The Neumann gap of a polyomino of 20 squares

· A B · · ·
· C D E · ·
F G H I J ·
K L M N O P
· Q R S T ·

With ∂ψ/∂n = 0 on the boundary of these 20 unit squares, the continuum −∇² has λ₁ = 0. Bound λ₂. Does the Payne–Weinberger bound for convex regions survive?

Bounds are rounded outwards (lower ones down, upper ones up). Widths come from the printed bounds.

Let m be the mean of ψ on a square. Over adjacent pairs, Σ(m − m′)² ≤ ∫|∇ψ|², and the variance within the squares is at most ∫|∇ψ|²/π². Adding the variances between and within them gives 1/λ₂ ≤ 1/a + 1/π², where a is the gap of the squares' graph Laplacian.

Dropping AC, CG, EI, KL, LM, MN, NO, QR, RS and ST leaves a tree. Join every pair of squares by its path. By Cauchy–Schwarz, 20/a is at most the largest total length of the paths through one link.

link | smaller side | sizes | each side's summed distances to it | total length
HI | IJNOPST | 7, 13 | 12, 24 | 7×13 + 13×12 + 7×24 = 415
GH | FGKLQ | 5, 15 | 6, 32 | 5×15 + 15×6 + 5×32 = 325
DH | ABCDE | 5, 15 | 5, 33 | 5×15 + 15×5 + 5×33 = 315
IJ | JOPT | 4, 16 | 5, 40 | 4×16 + 16×5 + 4×40 = 304
JO | OPT | 3, 17 | 2, 56 | 3×17 + 17×2 + 3×56 = 253
BD | AB | 2, 18 | 1, 50 | 2×18 + 18×1 + 2×50 = 154
FG | FK | 2, 18 | 1, 50 | 2×18 + 18×1 + 2×50 = 154
GL | LQ | 2, 18 | 1, 50 | 2×18 + 18×1 + 2×50 = 154
IN | NS | 2, 18 | 1, 46 | 2×18 + 18×1 + 2×46 = 146
HM | MR | 2, 18 | 1, 40 | 2×18 + 18×1 + 2×40 = 134
OP | P | 1, 19 | 0, 74 | 19 + 74 = 93
OT | T | 1, 19 | 0, 74 | 19 + 74 = 93
AB | A | 1, 19 | 0, 68 | 19 + 68 = 87
FK | K | 1, 19 | 0, 68 | 19 + 68 = 87
LQ | Q | 1, 19 | 0, 68 | 19 + 68 = 87
NS | S | 1, 19 | 0, 64 | 19 + 64 = 83
MR | R | 1, 19 | 0, 58 | 19 + 58 = 77
CD | C | 1, 19 | 0, 52 | 19 + 52 = 71
DE | E | 1, 19 | 0, 52 | 19 + 52 = 71

So a ≥ 4/83 and λ₂ ≥ 0.0479. The full Laplacian has the diagonal (2, 2, 3, 4, 2, 2, 4, 4, 4, 2, 2, 4, 4, 4, 4, 1, 2, 3, 3, 2). With 0.308 taken off it, the pivots are 1.69, 1.10, 1.78, 1.46, 1.01, 1.69, 1.69, 0.187, −27.6, 1.73, 1.20, 3.40, 3.94, 3.38, 2.65, 0.315, 1.35, 1.68, 1.76, 0.0028. Only I's is negative, so a > 0.308 and λ₂ ≥ 0.298. From above, try a bilinear ψ with these corner values:

  · −17 −16 −16   ·   ·   ·
  · −16 −14  −9  −3   ·   ·
−12 −12  −9  −3   4  12   ·
−11  −9  −4   3  11  17  22
−10  −5   0   7  14  19  22
  ·  −1   2   9  16  18   ·

Summed from A to T, ∫|∇ψ|² = (28 + 184 + 160 + 364 + 508 + 34 + 196 + 436 + 592 + 514 + 120 + 246 + 390 + 412 + 220 + 106 + 154 + 318 + 318 + 84)/6 = 2692/3, ∫ψ² = (8944 + 6892 + 5932 + 2938 + 526 + 4372 + 2698 + 598 + 802 + 4612 + 2814 + 852 + 276 + 2962 + 8482 + 14452 + 112 + 888 + 4920 + 10140)/36 = 21053/9 and ∫ψ = 9/4. Without its mean, ψ gives λ₂ ≤ 0.384. On triangles of diameter h, Crouzeix–Raviart elements with Liu's correction, and conforming linear ones, give these lower and upper bounds:

h | edges | lower | upper | width/upper | time
1 | 131 | 0.326 | 0.381 | 14% | 7 ms
1/2 | 502 | 0.340 | 0.360 | 5.6% | 10 ms
1/4 | 1964 | 0.3460 | 0.3532 | 2.0% | 30 ms
1/8 | 7768 | 0.3480 | 0.3509 | 0.83% | 0.2 s (also bounding λ₃ to λ₆)

The farthest corners are 5 apart across and 4 in height. For a convex region, Payne and Weinberger would give λ₂ ≥ π²/41 ≥ 0.240. Here it happens to hold, since λ₂ ≥ 0.3480.